How much frustration a ferromagnet on a bond-depleted body-centred cubic lattice survives, J = (−1, −0.25, J₃)

Spins 1/2 sit on an infinite body-centred cubic lattice with 1/4 of its bonds removed. Its 3D cell has six sites (A1 to A3, B1 to B3), and B2(0,0,−1) is B2 shifted by (0,0,−1) cells. Each cell's 18 bonds form three symmetry classes:
class 1, J₁ = −1: A1–B1, A1–B2, A2–B1, A2–B3, A3–B2(0,0,−1), A3–B3 (making chains)
class 2, J₂ = −0.25: A1–B1(−1,0,0), A1–B2(0,−1,0), A2–B1(−1,0,0), A2–B3(1,1,0), A3–B2(0,−1,−1), A3–B3(1,1,0) (making chains)
class 3, J₃ > 0: A1–B3, A1–B3(0,0,1), A2–B2, A2–B2(0,0,−1), A3–B1, A3–B1(0,0,−1) (making chains)
H = Σ J Sᵢ·Sⱼ counts each bond once, with ħ = 1. Bound J₃*, the largest J₃ at which the fully polarized state is a ground state.

Bounds are rounded outwards (lower ones down, upper ones up). Gaps come from the printed bounds.

Let p₁, p₂, p₃ average the singlet projector Π = 1/4 − S·S by class. A cell's energy exceeds the polarized state's by 6p₁ + 1.5 p₂ − 6J₃p₃. Three spins obey aΠ₁₂ + bΠ₂₃ ≥ Π₁₃/(1/a + 1/b) for a, b > 0, like conductances in series. The path A1–B1–A2–B3 spans a class-3 bond. Sharing each ferromagnetic coupling among that path's symmetry copies gives 1/3 to each of its three class-1 bonds. So J₃* ≥ 1/(3 × 3) = 1/9.

To test magnons of long wavelength, tilt the spins by small angles proportional to u = 0, −2, −4, −1, 1, −3 on A1, A2, A3, B1, B2, B3, growing by 0, 0 and 6 per cell along the axes. A bond's Π is then proportional to (Δu)², and by class Σ(Δu)² is 6 × 1² = 6, 6 × 1² = 6 and 6 × 3² = 54. So J₃* ≤ (6 + 0.25 × 6)/54 = 5/36 < 0.139.

A search for compact bound states of two, three or four magnons found none that beats one magnon.

Spread the coefficients of 6p₁ + 1.5 p₂ − 6J₃p₃ over a cluster to make an operator W, perhaps with added terms whose weights cancel over equivalent places. If W ≥ 0, then summing its symmetry copies shows that no state lies below the polarized one, so J₃* ≥ J₃. Here is one of 12 clusters tried with tuned weights, the best trade-off of bound and simplicity in its size range:
I, B1 with two of its six neighbours and three further sites: B1, A1, A2, B1(−1,0,0), B2, B3
The table has the best J₃ at which a search by Newton's method certified each, to 0.001, with the number of free weights in brackets.
cluster | sites | equal weights | tuned weights | added pair terms | added four-site terms | gap relative to 0.139 | seconds
I | 6 | 0.136 | 0.138 (1) | none free | none free | 0.72% | 0.1

At J₃ = 0.13, number the sites of I from 1 to 6 and share out these weights evenly:
Π, class 1, total 6: 3.5 over 1–2, 1–3; 2.5 over 2–5, 3–6
Π, class 2, total 1.5: 1.5 over 2–4, 3–4
Π, class 3, total −0.78: −0.78 over 2–6, 3–5
Interval Cholesky factorization proves W ≥ 0.023 outside the polarized multiplet, where it vanishes, so J₃* ≥ 0.13. The table's 0.138 comes from a separate certificate at that J₃, with the weights tuned to seven decimals.

The best lower bound is the table's entry for I with tuned weights, whose certificate isn't printed. So 0.138 ≤ J₃* ≤ 0.139. The two sides are only 0.001 apart.